A wire network of nine cells at flux 1/12 per square

· · · 1 1 ·
· · · 2 2 3
4 5 6 7 · ·
8 · 9 · · ·

Equal digits mark the unit squares of one cell, and thin wires follow the cells' outlines. With f = 1/12 flux quanta per square, bound the lowest eigenvalue λ of (−i d/ds − a)², where a is the vector potential along a wire and junctions are Kirchhoff. In a superconductor, λ sets the Little–Parks shift of Tc.

Bounds are rounded outwards (lower ones down, upper ones up). Percentages come from the printed bounds.

From the picture's lower left corner, the junctions are at A(3, 3), B(5, 3), C(1, 2), D(2, 2), E(3, 2), F(4, 2), G(5, 2), H(0, 1), I(1, 1), J(2, 1), K(3, 1). A ring of length P whose flux is δ from an integer costs at least (2πδ/P)². Share out each wire's kinetic energy among rings:

cells enclosed | wires | P | flux | level | share | share×level ≥
1 | AB AB′ | 6 | 1/6 | π²/324 | 1/4 | 0.0076
4 | CH CI HI | 4 | 1/12 | π²/576 | 1/4 | 0.0042
5 | CD CI DJ IJ | 4 | 1/12 | π²/576 | 1/4 | 0.0042
8 | HI HI′ | 4 | 1/12 | π²/576 | 1/2 | 0.0085
9 | JK JK′ | 4 | 1/12 | π²/576 | 1/2 | 0.0085
4, 8 | CH CI HI′ | 6 | 1/6 | π²/324 | 1/4 | 0.0076
1, 2, 3 | AB′ AE BG′ EF FG | 10 | 5/12 | π²/144 | 1/4 | 0.0171
1, 2, 7 | AB′ AE BG EK FG FK | 10 | 5/12 | π²/144 | 1/4 | 0.0171
4, 5, 8 | CD CH DJ HI′ IJ | 8 | 1/4 | π²/256 | 1/4 | 0.0096
5, 6, 9 | CD CI DE EK IJ JK′ | 8 | 1/4 | π²/256 | 1/4 | 0.0096
6, 7, 9 | DE DJ EF FK JK′ | 8 | 1/4 | π²/256 | 1/4 | 0.0096
2, 3, 6, 7 | AB AE BG′ DE DJ FG FK JK | 12 | 5/12 | 25π²/5184 | 1/4 | 0.0118
2, 4, 5, 6, 7 | AB AE BG CD CH DE FG FK HI IJ JK | 14 | 1/2 | π²/196 | 1/4 | 0.0125

No wire's shares may exceed 1 in all, and each wire collects share×level from every ring through it. The phase θ is for later.

wire | cells beside it | ℓ | θ = 2πf∫x dy | share used | cost per probability
AB | 1, 2 | 2 | 0 | 3/4 | 0.0076 + 0.0118 + 0.0125 = 0.0319
AB′ | 1 | 4 | −π/3 | 3/4 | 0.0076 + 0.0171 + 0.0171 = 0.0418
AE | 2 | 1 | −π/2 | 1 | 0.0171 + 0.0171 + 0.0118 + 0.0125 = 0.0585
BG | 2, 3 | 1 | −5π/6 | 1/2 | 0.0171 + 0.0125 = 0.0296
BG′ | 3 | 3 | −π | 1/2 | 0.0171 + 0.0118 = 0.0289
CD | 5 | 1 | 0 | 1 | 0.0042 + 0.0096 + 0.0096 + 0.0125 = 0.0359
CH | 4 | 2 | 0 | 1 | 0.0042 + 0.0076 + 0.0096 + 0.0125 = 0.0339
CI | 4, 5 | 1 | −π/6 | 1 | 0.0042 + 0.0042 + 0.0076 + 0.0096 = 0.0256
DE | 6 | 1 | 0 | 1 | 0.0096 + 0.0096 + 0.0118 + 0.0125 = 0.0435
DJ | 5, 6 | 1 | −π/3 | 1 | 0.0042 + 0.0096 + 0.0096 + 0.0118 = 0.0352
EF | 2, 7 | 1 | 0 | 1/2 | 0.0171 + 0.0096 = 0.0267
EK | 6, 7 | 1 | −π/2 | 1/2 | 0.0171 + 0.0096 = 0.0267
FG | 2 | 1 | 0 | 1 | 0.0171 + 0.0171 + 0.0118 + 0.0125 = 0.0585
FK | 7 | 2 | −2π/3 | 1 | 0.0171 + 0.0096 + 0.0118 + 0.0125 = 0.0510
HI | 4, 8 | 1 | 0 | 1 | 0.0042 + 0.0085 + 0.0125 = 0.0252
HI′ | 8 | 3 | π/6 | 1 | 0.0085 + 0.0076 + 0.0096 = 0.0257
IJ | 5 | 1 | 0 | 1 | 0.0042 + 0.0096 + 0.0096 + 0.0125 = 0.0359
JK | 6, 9 | 1 | 0 | 1 | 0.0085 + 0.0118 + 0.0125 = 0.0328
JK′ | 9 | 3 | π/6 | 1 | 0.0085 + 0.0096 + 0.0096 = 0.0277

The cheapest wire bounds the whole, so λ ≥ 0.0252, set by HI. From above, London's trial state has constant modulus. If its phase winds (0, 0, 0, 0, 0, 0, 0, 0, 0) times around the cells, its loop currents 2πj obey Kirchhoff's equations, with lengths as resistances and winding − flux as the source:

6j₁ − 2j₂ = −1/6
−2j₁ + 6j₂ − j₃ − j₇ = −1/6
−j₂ + 4j₃ = −1/12
4j₄ − j₅ − j₈ = −1/12
−j₄ + 4j₅ − j₆ = −1/12
−j₅ + 4j₆ − j₇ − j₉ = −1/12
−j₂ − j₆ + 4j₇ = −1/12
−j₄ + 4j₈ = −1/12
−j₆ + 4j₉ = −1/12

Thus j ≈ (−0.04688, −0.05730, −0.03516, −0.03945, −0.04377, −0.05231, −0.04824, −0.03070, −0.03391), and Σj×(right side) ≈ 0.04099. Times 4π², over the total length 31, this gives λ ≤ 0.05221. The windings (0, 1, 0, 0, 0, 0, 0, 0, 0) give the next-lowest value, 0.1708.

Solving on each wire gives an exact count. The levels below k² number Σ⌊kℓ/π⌋ plus the negative pivots of the Hermitian matrix with diagonal Σ cot kℓ and off-diagonals −Σexp(iθ)/sin kℓ.

Here every kℓ is below π, so only the pivots count.

k | pivots, A to K | count
0.2252 | 7.23, 7.11, 10.8, 11.2, 12.4, 9.18, 2.60, 7.09, 5.49, 6.59, 0.0032 | 0
0.2253 | 7.22, 7.11, 10.8, 11.2, 12.4, 9.17, 2.60, 7.09, 5.48, 6.59, −0.0028 | 1

The count gives 0.050715 ≤ λ ≤ 0.050761. The rings reach 50% of that upper bound, and London's exceeds it by 2.9%.

The three methods at this and other fields:

flux f | rings' bound, best shares | λ | London's bound | windings
1/12 | 0.0269 | 0.050715 to 0.050761 | 0.0523 | (0, 0, 0, 0, 0, 0, 0, 0, 0)
1/6 | 0.0863 | 0.160 to 0.161 | 0.182 | (0, 1, 0, 0, 0, 0, 0, 0, 0)
1/4 | 0.123 | 0.227 to 0.228 | 0.297 | (0, 1, 0, 0, 0, 0, 0, 0, 0)
1/3 | 0.0824 | 0.241 to 0.242 | 0.374 | (1, 1, 0, 0, 0, 1, 0, 0, 0)
5/12 | 0.0419 | 0.183 to 0.184 | 0.369 | (1, 1, 0, 1, 0, 1, 0, 0, 0)
1/2 | 0.0601 | 0.166 to 0.167 | 0.429 | (1, 1, 0, 0, 1, 0, 1, 1, 1)